Using the spin of an open shell in a 2-RDM bound: 7 electrons in 6 orbitals of the radical C=NN[CH]C

The radical C₃H₇N₂ (SMILES C=NN[CH]C, with its heavy atoms numbered from the left). Bond lengths in Å: C1–N2 1.29; N3–C4 1.35; C4–H9 1.07. We keep 7 electrons in 6 delocalized ROHF/6-31G orbitals of the doublet, named by their main parts, and freeze the other 32. Filled in the mean field: 1 = σ(C4–H9), 2 = π(N3–C4) + π(C1–N2), 3 = π(N3–C4) − π(C1–N2). Half filled: 4 = p(C4). Empty: 5 = π*(C1–N2), 6 = σ*(C4–H9).

H = Σ h_pq E_pq + ½ Σ (pq|rs)(E_pq E_rs − δ_qr E_ps), where E_pq = a_p†a_q + b_p†b_q, and a and b annihilate up and down electrons. Our bounds are for this finite model, defined by these rounded integrals, with h_pq = h_qp, (pq|rs) = (qp|rs) = (rs|pq) and all others zero. Repulsion integrals under 8 were replaced by their mean field. All energies are in millihartree.
h11 = −2755, h22 = −2492, h33 = −2075, h44 = −2175, h55 = −1771, h66 = −1815, h16 = −209, h23 = −214, h24 = 31, h25 = 64, h34 = −116, h35 = −244, h45 = 99
(11|11) = 697, (11|22) = 255, (11|33) = 217, (11|44) = 449, (11|55) = 193, (11|66) = 648, (22|22) = 467, (22|33) = 382, (22|44) = 304, (22|55) = 396, (22|66) = 253, (33|33) = 383, (33|44) = 258, (33|55) = 411, (33|66) = 216, (44|44) = 480, (44|55) = 223, (44|66) = 440, (55|55) = 507, (55|66) = 190, (66|66) = 653
(14|14) = 41, (16|16) = 158, (23|23) = 115, (24|24) = 36, (25|25) = 77, (34|34) = 37, (35|35) = 113, (45|45) = 23, (46|46) = 24
(11|16) = 9, (11|23) = 58, (11|24) = 39, (11|25) = −8, (11|34) = 69, (11|35) = 31, (11|45) = −48, (22|16) = 33, (22|23) = 51, (22|24) = −63, (22|25) = −11, (22|34) = −29, (22|35) = 92, (22|45) = −13, (33|16) = 26, (33|23) = −17, (33|24) = −30, (33|34) = −37, (33|35) = 9, (33|45) = 17, (44|16) = 97, (44|23) = 77, (44|24) = 31, (44|34) = 64, (44|35) = 34, (44|45) = −52, (55|16) = 13, (55|23) = −81, (55|24) = −33, (55|25) = −56, (55|34) = −41, (55|35) = 24, (55|45) = 43, (66|16) = −8, (66|23) = 59, (66|24) = 37, (66|34) = 67, (66|35) = 31, (66|45) = −48
(12|14) = 9, (13|14) = 11, (14|46) = 27, (16|23) = 21, (16|24) = 14, (16|34) = 21, (16|45) = −16, (23|24) = −19, (23|25) = 52, (23|34) = 8, (23|35) = 38, (23|45) = −44, (24|34) = 26, (24|35) = −32, (25|34) = −18, (25|35) = −50, (25|45) = −11, (34|35) = 12, (34|45) = −15, (35|45) = −23

How cheaply can we narrow the window on the energy E of the lowest doublet, and how much comes from its spin alone? The variational 2-RDM (two-electron reduced density matrix) lower bound, or bootstrap, is a semidefinite program. Its unknowns are the one- and two-body moments (expectation values), and it minimizes ⟨H⟩ under conditions that the true state meets. The moments that it finds, the minimizer, need not be those of any state. They can be taken real, and averaged over spin rotations and the changes of orbitals' signs that leave H unchanged. For an open shell, averaging over rotations makes the program smaller but the bound weaker. We start with the sum rules ⟨N⟩ = 7, ⟨E_pq N⟩ = 7⟨E_pq⟩ and ⟨S²⟩ = ¾, and with ⟨O†O⟩ ≥ 0 for every O that removes two electrons (the P condition), adds two (Q) or moves one (G). Our plan from the start is to take the state with Sz = S in place of the average over rotations. In the first step we compare that with some cheap conditions, and then we set a target for the gap. At each later step we try further conditions, going on to larger ones, up to a limit, if none gains much. We shortlist them by their results, and from that list keep the cheapest that meets the target, or else the cheapest that gains at least two thirds as much as the best.

For orbital 1, say, α1 = a1†a1, β1 = b1†b1, α1′ = 1 − α1, n1 = E11, m1 = 2 − n1, q1 = n1 − 1, S1 is its spin, and z1, s1 and d1 project on zero, single and double occupation. A configuration lists the number of electrons in each orbital. The upper bound comes from a trial state, here the lowest doublet eigenvector, at −10230.426. Its main configurations, with their weights rounded down, are 222100 93.6%, 220120 2.6%, 211120 0.99%, 022102 0.69%, 221110 0.65%, 202120 0.41%. Numbers are computed in floating point unless they are called proved. Proved bounds are rounded outwards. Unproved energies and gains can be off by 1 in their last digit, as we round them so that they add up. Working uses the printed numbers, an expectation value given without working uses the unrounded moments, and a 0 may be a small number rounded.

Step 1. P, Q and G give −10235.230, which leaves a gap of 4.804. We show a few of the moments, rounded, in units of 10⁻⁴. We mostly pick ones that differ a lot from the trial state's, or that a test below depends on.
moment | meaning | trial state | minimizer
d6 | σ*(C4–H9) doubly occupied | 73 | 99
n5n6 | electrons in π*(C1–N2) times electrons in σ*(C4–H9) | 19 | 229
S2·S4 | spin correlation of orbital 2 and p(C4) | −4 | 6
S3·S4 | spin correlation of orbital 3 and p(C4) | −18 | 48
S5·S6 | spin correlation of π*(C1–N2) and σ*(C4–H9) | 0 | 5
E61 | an electron from σ(C4–H9) to σ*(C4–H9) | −65 | −67
E41E64 | electrons from σ(C4–H9) to p(C4) and from p(C4) to σ*(C4–H9) | −536 | −912
Against the trial state, the minimizer changes the terms of H that move no electrons by +6.13. Among the others, it saves most on moving an electron from σ(C4–H9) to σ*(C4–H9) (−2.37), then an electron from p(C4) to π*(C1–N2) (−1.52), then a pair from σ(C4–H9) to σ*(C4–H9) (−1.41).

In this step we search separately for inequalities that involve the total spin, and reserve up to two numbered tests for them, even if other kinds of test promise more. To find the other numbered tests, we scan thousands of simple inequalities and equations at the minimizer, and pick a few that it breaks, favouring short ones with a large estimated gain. For contrast, we sometimes add one that it meets.

(1) Let T = S2 + S3, the spin of orbitals 2 and 3, and R = S − T. They must couple to spin ½, so T·S = ½(S² + T² − R²) is 0 if T² = 0, and otherwise has these ranges: T² = ¾, −¼ to ¾; T² = 2, −½ to 1. So T² − T·S ≥ 0.
⟨T·R⟩ = ⟨S1·S2 + S2·S4 + S2·S5 + S2·S6 + S1·S3 + S3·S4 + S3·S5 + S3·S6⟩ = −2 + 6 + 3 + 0 + 3 + 48 + (−4) + (−1) = 53
With T·S = T² + T·R, ⟨T² − T·S⟩ = ⟨−T·R⟩ = −53, which is impossible. The trial state gives 9.5.

(2) W = S4·S6 − 2 S5·S6 vanishes unless σ*(C4–H9) has an unpaired electron. If only orbital 4 has one too, W ≥ −¾, and if only 5 has, W ≥ −½. If both have, W is −¼ in the quartet and ¼ ± ½√7 in the doublets. So, rounding down, W ≥ −(9/8) s6.
⟨(9/8) s6 + S4·S6 − 2 S5·S6⟩ = (9/8)(3) + (−10) − 2(5) ≈ −16.6, which is impossible. The trial state gives 18.8. Mixing in 16.6/35.4 ≈ 47% of the trial state would repair it, so alone it can close at most that much of the gap.

Erdahl's T1 condition is ⟨O†O + OO†⟩ ≥ 0 for any sum O of products of three annihilators. The three-body terms cancel.
(3) This tests the amplitude for moving an electron from σ(C4–H9) to σ*(C4–H9) with the T1 operators u = a1b4a6, v = a1b1a4 and w = a4a6b6, writing (u,v) for ⟨u†v + vu†⟩.
(u,u) = ⟨α1β4α6 + α1′β4′α6′⟩ = ⟨¼ m1 + ¼ n6 − ¼ m1q4 − ¼ m1n6 + ¼ q4n6 − ⅓ S1·S4 + ⅓ S1·S6 − ⅓ S4·S6⟩ = ¼(199) + ¼(201) − ¼(−6) − ¼(397) + ¼(−6) − ⅓(−2) + ⅓(−1) − ⅓(−10) ≈ 4.4
(v,v) = ⟨α1β1α4 + α1′β1′α4′⟩ = ⟨½ − ½ m1 + ½ q4 + z1 − ½ m1q4⟩ = 5000 − ½(199) + ½(49) + 99 − ½(−6) = 5027
(w,w) = ⟨α4α6β6 + α4′α6′β6′⟩ = ⟨½ − ½ q4 − ½ n6 + d6 + ½ q4n6⟩ = 5000 − ½(49) − ½(201) + 99 + ½(−6) = 4971
(u,v) = ⟨a6†b4†b1a4⟩ = ⟨⅙ E61 + ⅙ E61q4 + ⅓ E41E64⟩ = ⅙(−67) + ⅙(−36) + ⅓(−912) ≈ −321
(u,w) = ⟨−a4†b6†b4a1⟩ = ⟨−⅙ E61 − ⅙ E61q4 − ⅓ E41E64⟩ = −⅙(−67) − ⅙(−36) − ⅓(−912) ≈ 321
(v,w) = ⟨a6†b6†b1a1⟩ = ⟨½ E61²⟩ = ½(−1795) = −897.5
For O = 19u + v − w, (O,O) = 361(4.4) + 5027 + 4971 + 38(−321) − 38(321) − 2(−897.5) ≈ −11015, which is impossible. The trial state gives 1686.

T2 is like T1, but for products of a creator followed by two annihilators. Braces limit O to some orbitals. Three sets in braces give the orbitals for each of O's three factors. Doublet or quartet limits O to that spin. We can ask that a few orbitals have a positive reduced density matrix, with only the electron numbers and spins that the other orbitals can complete. Its higher moments are new unknowns, shared with any other condition on those orbitals.
A condition's cost is its number of Lagrange multipliers: one for an equation or inequality, and r(r + 1)/2 for each spin block with r rows, which makes 2034 for P, Q and G. Its least eigenvalue is that of its matrix at the current minimizer, in the moments' units, with a row for each distinct product of operators. Its gain is the rise in the bound when we add it and solve again. A density matrix has a row for each allowed state. Higher moments are chosen to make the least eigenvalue as large as possible, even where kept conditions share them.
Instead of averaging over rotations, we can take the member |ψ⟩ of the multiplet with Sz = S. Its up and down moments are then separate unknowns, the sum rules say that N↑ − 4, N↓ − 3 and S₊ = Σ a_p†b_p annihilate it, and each block has one change in Sz instead of one spin.
To search for good orbitals for a type of condition, we estimate the gains of many choices, solve with up to three of the most promising, and list the best. Other candidates may just take the orbitals of a numbered test. In all we solve with 16 conditions, and list 10.
condition | cost | least eigenvalue | gain
(3) alone | 1 | – | 0.681
(2) alone | 1 | – | 0.037
(3) with any coefficients | 6 | −30 | 0.685
(1) for every choice of orbitals | 15 | – | 0.047
density matrix of {4,5,6} | 104 | −4.4 | 0.196
T2 on {1,6}†{1,4}{4,6} | 126 | −61 | 1.804
T1 on {3,5}{2,3,4}{2,4,5} | 181 | −143 | 1.542
T1 on {2,3,4,5} | 220 | −143 | 1.702
quartet T2 on {1,4,5,6} | 300 | −22 | 1.184
P, Q and G for Sz = S | 5772 | – | 3.819
Taking Sz = S gains most in this table, but we put a low cap on the others' cost. Adding all of T1 instead would gain 3.832 at a cost of 2695. As planned, we take Sz = S from now on, and the gap falls to 0.985. We set a target of 0.1.

Step 2. The unit is now 10⁻⁵.
moment | meaning | trial state | minimizer
m1n6 | holes in σ(C4–H9) times electrons in σ*(C4–H9) | 3205 | 3368
n5n6 | electrons in π*(C1–N2) times electrons in σ*(C4–H9) | 186 | 1711
α4 − β4 | spin density of p(C4) | 98196 | 97924
α5 − β5 | spin density of π*(C1–N2) | 673 | 839
E61 | an electron from σ(C4–H9) to σ*(C4–H9) | −654 | −651

The negative eigenvalues of the whole T1 matrix, over spin orbitals, add up to −3901 in those units, with most weight on products of the orbitals 146 (11%), 136 (9%), 156 (8%) and 126 (5%). Those of T2 add up to −21190, led by 6†16 (4%), 4†16 (3%), 1†16 (3%) and 1†14 (3%).

(4) In a doublet, the spins of σ(C4–H9) and σ*(C4–H9) are correlated equally along every axis, since 3 S1z S6z − S1·S6 has spin 2, which can't couple ½ to ½.
⟨3 S1z S6z − S1·S6⟩ = ⟨−½ α1′α6 + ½ β1′α6 + ½ α1′β6 + a1†b6†b1a6 − ½ β1′β6⟩ = −½(833) + ½(899) + ½(752) + 5 − ½(885) = −28.5, which is impossible.

(5) X = α1′ + β1′ − α6 takes integer values, so X(X − 1) ≥ 0.
⟨½X(X − 1)⟩ = ⟨α6 + α1′β1′ − α1′α6 − β1′α6⟩ = 945 + 760 − 833 − 899 = −27, which is impossible. The trial state gives 0.1.

(6) The spin of σ*(C4–H9) can't pair fully with orbital 3 and p(C4) at once. They have spin j ≤ 1, and its product with a spin ½ is at least −(j + 1)/2. So S6·(S3 + S4) ≥ −s6.
⟨s6 + S3·S6 + S4·S6⟩ = 234 + (−3) + (−158) = 73, so it holds. The trial state gives 153.

T2′ extends T2 by letting each of its two squares add its own single annihilators, on any of the same orbitals, to O. Spin-resolved P, Q and G count only the part of O|ψ⟩ whose spin equals its Sz = M ≥ 0. With O′ = [S₊, O] and O″ = [S₊, O′], its squared norm is ⟨O†O⟩ − ⟨O′†O′⟩/(2M + 2) + ⟨O″†O″⟩/(2(2M + 2)(2M + 3)). The quadrupole sum rules say that all two-body operators of spin 2 have zero expectation in a doublet.
We solve with 15 conditions, and list 11.
condition | cost | least eigenvalue | gain
density matrix of {1,6} | 26 | – | 0.061
(5) for every choice of orbitals | 30 | – | 0.031
T1 on {1,4,6} | 92 | −99 | 0.212
T2 on {4,6} | 116 | −43 | 0.004
quadrupole sum rules | 120 | – | 0.211
T2 on {1,6}†{4}{1,6} | 176 | −132 | 0.210
density matrix of {3,4,6} | 218 | – | 0.023
T2′ on {1,6}†{4}{1,6} | 362 | −137 | 0.217
spin-resolved P | 786 | −45 | 0.021
spin-resolved Q | 786 | −148 | 0.034
spin-resolved G | 3294 | −151 | 0.355
We keep spin-resolved G, and the gap falls to 0.630.

Step 3. The unit is now 10⁻⁴.
moment | meaning | trial state | minimizer
n5n6 | electrons in π*(C1–N2) times electrons in σ*(C4–H9) | 19 | 174
α4 − β4 | spin density of p(C4) | 9820 | 9800
α5 − β5 | spin density of π*(C1–N2) | 67 | 78
E52² | a pair from orbital 2 to π*(C1–N2) | −1260 | −1296
E41E64 | electrons from σ(C4–H9) to p(C4) and from p(C4) to σ*(C4–H9) | −536 | −576

The negative eigenvalues of T1 add up to −268, led by 146 (10%), 136 (8%), 156 (8%) and 155 (7%). Those of T2 add up to −1483, led by 6†16 (4%), 4†16 (3%), 1†16 (3%) and 5†35 (3%).

(7) The spin of p(C4) can couple to σ*(C4–H9) only while that holds one electron, and S4·S6 is −¾ in a singlet and ¼ in a triplet. So S4·S6 ≥ −¾ s6.
⟨¾ s6 + S4·S6⟩ = ¾(28) + (−17) = 4, so it holds. The trial state gives 8.7.

(8) This tests the amplitude for moving an electron from σ(C4–H9) to σ*(C4–H9) with the T2 operators u = b6†a1a6, v = b4†a4a6 and w = b5†a3a6.
(u,u) = ⟨α1α6β6′ + α1′α6′β6⟩ = ⟨α6 − α1′α6 + α1′β6 − α6β6⟩ = 96 − 82 + 75 − 76 = 13
(v,v) = ⟨α4β4′α6 + α4′β4α6′⟩ = ⟨β4 − α4β4 + α4α6 − β4α6⟩ = 117 − 52 + 71 − 34 = 102
(w,w) = ⟨α3β5′α6 + α3′β5α6′⟩ = ⟨α6 + α3′β5 − α3′α6 − β5α6⟩ = 96 + 317 − 28 − 32 = 353
(u,v) = ⟨−a4†b6†b4a1⟩ = 36
(u,w) = ⟨−a3†b6†b5a1⟩ = −7
(v,w) = ⟨−a4†b5†b4a3⟩ = −121
For O = 6u − 3v − w, (O,O) = 36(13) + 9(102) + 353 − 36(36) − 12(−7) + 6(−121) = −199, which is impossible. The trial state gives 145. So alone it can close at most 199/344 ≈ 58% of the gap.

We solve with 23 conditions, and list 12. From a long list like this one we also drop some at random, but never the best of all.
condition | cost | least eigenvalue | gain
(8) alone | 1 | – | 0.030
(8) with any coefficients | 6 | −4.9 | 0.039
density matrix of {4,6} | 26 | – | 0.000
T1 on {1,4,6} | 92 | −5.4 | 0.096
quadrupole sum rules | 120 | – | 0.075
density matrix of {1,4,6} | 218 | – | 0.145
T2 on {3,4,5}†{1,6}{1,6} | 252 | −15 | 0.096
T2′ on {1,4}†{1}{4,6} | 362 | −2.2 | 0.033
T2′ on {1,6}†{4}{1,6} | 362 | −5.6 | 0.058
T1 on {2,3,4,5} | 620 | −7.9 | 0.281
spin-resolved P | 786 | −1.2 | 0.011
spin-resolved Q | 786 | −5.2 | 0.015
We keep T1 on {2,3,4,5}, and the gap falls to 0.349.

Step 4. The unit is now 10⁻⁵.
moment | meaning | trial state | minimizer
m1n6 | holes in σ(C4–H9) times electrons in σ*(C4–H9) | 3205 | 3282
n5n6 | electrons in π*(C1–N2) times electrons in σ*(C4–H9) | 186 | 1613
α3 − β3 | spin density of orbital 3 | 778 | 866
α4 − β4 | spin density of p(C4) | 98196 | 98040
E53 | an electron from orbital 3 to π*(C1–N2) | 1858 | 1833
Against the trial state, the minimizer changes the terms of H that move no electrons by +0.70. Among the others, it saves most on moving an electron from orbital 3 to π*(C1–N2) (−0.19), then an electron from σ(C4–H9) to σ*(C4–H9) (−0.18), then a pair from σ(C4–H9) to σ*(C4–H9) (−0.16).

The negative eigenvalues of T1 add up to −1973, led by 146 (11%), 156 (11%), 136 (10%) and 155 (6%). Those of T2 add up to −11774, led by 6†16 (5%), 4†16 (4%), 1†16 (4%) and 1†26 (3%).

(9) This tests the amplitude for moving two electrons from p(C4) to σ(C4–H9) and σ*(C4–H9) with the T1 operators u = a1b1a6, v = a1a6b6 and w = a1a4b4.
(u,u) = ⟨α1β1α6 + α1′β1′α6′⟩ = ⟨α6 + α1′β1′ − α1′α6 − β1′α6⟩ = 942 + 747 − 811 − 885 = −7, which is already impossible
(v,v) = ⟨α1α6β6 + α1′α6′β6′⟩ = ⟨α1′ − α1′α6 − α1′β6 + α6β6⟩ = 811 − 811 − 746 + 755 = 9
(w,w) = ⟨α1α4β4 + α1′α4′β4′⟩ = ⟨α1′ − α1′α4 − α1′β4 + α4β4⟩ = 811 − 699 − 196 + 501 = 417
(u,v) = ⟨b6†b1α1′ − b6†b1α6⟩ = −120 − (−120) = 0
(u,w) = ⟨−a6†b1†b4a4⟩ = 53
(v,w) = ⟨a6†b6†b4a4⟩ = −66
For O = 6u − 3v − w, (O,O) = 36(−7) + 9(9) + 417 − 36(0) − 12(53) + 6(−66) = −786, which is impossible. The trial state gives 440.

(10) In a doublet, the spins of orbital 3 and π*(C1–N2) are correlated equally along every axis, since S3·S5 − 3 S3z S5z has spin 2, which can't couple ½ to ½.
⟨S3·S5 − 3 S3z S5z⟩ = ⟨½ α3′α5 − ½ β3′α5 − ½ α3′β5 − a3†b5†b3a5 + ½ β3′β5⟩ = ½(3478) − ½(4020) − ½(3167) − (−56) + ½(3558) = −19.5, which is impossible.

A triangle inequality says that the probabilities of an occupation pattern on three spin orbitals and of its opposite have a nonnegative sum.
We solve with 14 conditions, and list 11.
condition | cost | least eigenvalue | gain
T1 on {1}{4,6}{1,4,6} | 58 | −27 | 0.054
T1 on {1,4,6} | 92 | −38 | 0.084
T2 on {1,2} | 116 | 91 | 0.000
quadrupole sum rules | 120 | – | 0.083
density matrix of {1,4,6} | 218 | – | 0.119
density matrices of all pairs | 390 | – | 0.008
spin-resolved P | 786 | −10 | 0.001
spin-resolved Q | 786 | −27 | 0.008
T2′ on {4,6}†{1,6}{1,4,6} | 854 | −49 | 0.081
all triangle inequalities | 880 | −7.3 | 0.008
T2 on {1,4,6}†{1,6}{4,6} | 1020 | −70 | 0.099
We keep T1 on {1,4,6}, and the gap falls to 0.265.

Step 5.
moment | meaning | trial state | minimizer
m1n5 | holes in σ(C4–H9) times electrons in π*(C1–N2) | 186 | 1844
q4n6 | excess electrons in p(C4) times electrons in σ*(C4–H9) | 34 | 118
α3 − β3 | spin density of orbital 3 | 778 | 826
α4 − β4 | spin density of p(C4) | 98196 | 98108
E61 | an electron from σ(C4–H9) to σ*(C4–H9) | −654 | −667

The negative eigenvalues of T1 add up to −1868, led by 155 (13%), 156 (10%), 136 (10%) and 146 (9%). Those of T2 add up to −12075, led by 5†36 (5%), 3†15 (5%), 6†16 (4%) and 1†26 (4%).

(11) In a doublet, the spins of orbitals 2 and 3 are correlated equally along every axis, since 3 S2z S3z − S2·S3 has spin 2, which can't couple ½ to ½.
⟨3 S2z S3z − S2·S3⟩ = ⟨½ α2′α3′ − ½ β2′α3′ − ½ α2′β3′ + a2†b3†b2a3 + ½ β2′β3′⟩ = ½(1) − ½(654) − ½(607) + 612 + ½(24) = −6, which is impossible.

(12) This tests the amplitude for moving two electrons from p(C4) to σ(C4–H9) and σ*(C4–H9) with the T2 operators u = b4†a1a6 and v = b1†a1a4.
(u,u) = ⟨α1β4′α6 + α1′β4α6′⟩ = ⟨α6 + α1′β4 − α1′α6 − β4α6⟩ = −2, which is already impossible
(v,v) = ⟨α1β1′α4 + α1′β1α4′⟩ = ⟨α1′ − α1′β1′ − α1′α4 + β1′α4⟩ = 93
(u,v) = ⟨−a6†b1†b4a4⟩ = 19
For O = 7u − v, (O,O) = 49(−2) + 93 − 14(19) = −271, which is impossible. The trial state gives 79. So alone it can close at most 271/350 ≈ 77% of the gap.

We solve with 18 conditions, and list 12.
condition | cost | least eigenvalue | gain
(12) alone | 1 | – | 0.007
(12) for every choice of orbitals | 120 | – | 0.011
quadrupole sum rules | 120 | – | 0.069
density matrix of {1,4,6} | 218 | – | 0.035
density matrices of all pairs | 390 | – | 0.000
T1 on {1,3,4,6} | 620 | −123 | 0.039
T2′ on {2,3,4}†{1,6}{1,6} | 662 | −125 | 0.036
spin-resolved Q | 786 | −47 | 0.006
spin-resolved P | 786 | −4.9 | 0.000
density matrices of {1,3,6}, {1,4,6}, {1,5,6} and {2,3,5} | 872 | – | 0.086
T2 on {3,4,6}†{1,4}{1,6} | 1020 | −100 | 0.040
T2 on {1,3,4,6}†{1,6}{1,4,6} | 2136 | −119 | 0.047
The last addition has cut the gain of the density matrices of all pairs from 0.008 to 0.000. We keep the quadrupole sum rules, and the gap falls to 0.196.

Step 6.
moment | meaning | trial state | minimizer
m1n5 | holes in σ(C4–H9) times electrons in π*(C1–N2) | 186 | 1839
q4n6 | excess electrons in p(C4) times electrons in σ*(C4–H9) | 34 | 175
α3 − β3 | spin density of orbital 3 | 778 | 803
α4 − β4 | spin density of p(C4) | 98196 | 98141
E61² | a pair from σ(C4–H9) to σ*(C4–H9) | −17053 | −17127

The negative eigenvalues of T1 add up to −1370, led by 155 (16%), 336 (8%), 146 (7%) and 156 (7%). Those of T2 add up to −9489, led by 5†36 (6%), 3†15 (6%), 6†16 (5%) and 5†35 (4%).

(13) This tests the amplitude for moving two electrons from p(C4) to σ(C4–H9) and σ*(C4–H9) with the T2 operators u = a4†b1b6, v = a1†b1b4 and w = a6†b4b6.
(u,u) = ⟨β1α4′β6 + β1′α4β6′⟩ = ⟨β6 + β1′α4 − β1′β6 − α4β6⟩ = 830 + 793 − 830 − 793 = 0
(v,v) = ⟨α1′β1β4 + α1β1′β4′⟩ = ⟨β1′ − α1′β1′ + α1′β4 − β1′β4⟩ = 962 − 743 + 127 − 259 = 87
(w,w) = ⟨β4α6′β6 + β4′α6β6′⟩ = ⟨α6 − β4α6 + β4β6 − α6β6⟩ = 936 − 260 + 128 − 744 = 60
(u,v) = ⟨−a1†b6†b4a4⟩ = 25
(u,w) = ⟨−a6†b1†b4a4⟩ = 26
(v,w) = ⟨a1†b6†b1a6⟩ = 9
For O = 4u − v − w, (O,O) = 16(0) + 87 + 60 − 8(25) − 8(26) + 2(9) = −243, which is impossible. The trial state gives 144.

We solve with 17 conditions, and list 12.
condition | cost | least eigenvalue | gain
(13) for every choice of orbitals | 60 | – | 0.009
T2 on {1,2} | 116 | 104 | 0.000
density matrices of all pairs | 390 | – | 0.000
spin-resolved Q | 786 | −6.2 | 0.009
spin-resolved P | 786 | −10 | 0.000
T2 on {1,4,6}†{1,6}{1,4,6} | 1212 | −15 | 0.019
T2′ on {1,4,6}†{4,6}{1,4,6} | 1650 | −15 | 0.020
T1 on {1,2,3,4,6} | 2660 | −69 | 0.044
T1 on {4,5,6}{1,4,5,6}{1,2,3,5,6} | 4694 | −85 | 0.071
all of T1 | 8610 | −196 | 0.089
T2 on {1,4,5,6}†{1,6}{1,3,4,5,6} | 9368 | −131 | 0.050
T2′ on {1,4,5,6}†{1,6}{1,3,4,5,6} | 11318 | −188 | 0.055
We keep T1 on {4,5,6}{1,4,5,6}{1,2,3,5,6}, and the gap falls to 0.125.

We stop here, at our limit of six steps.

The bound falls short of the target. All three spin-resolved conditions and the quadrupole sum rules, in place of our additions, would leave 0.524. Leaving out each addition in turn would lose 0.053, 0.178, 0.000, 0.048 and 0.071. For comparison, P, Q and G for Sz = S would leave 0.195 with all of T1 at a cost of 8610, or 0.009 with all of T2′ at a cost of 109632.

For the conditions that we kept, the Lagrange multipliers write H as a constant plus terms with nonnegative expectation values (a sum-of-squares certificate, too long to print). Rounding them and the trial state, checking in exact arithmetic and rounding the result outwards proves −10230.551 ≤ E ≤ −10230.425.
Evaluating the certificate in the trial state shows where the remaining gap is, rounded so as to add up: 0.001 in P, 0.005 in Q, 0.003 in G, 0.075 in spin-resolved G, 0.011 in T1 on {2,3,4,5} and 0.030 in T1 on {4,5,6}{1,4,5,6}{1,2,3,5,6}. The other conditions have under 0.001 each.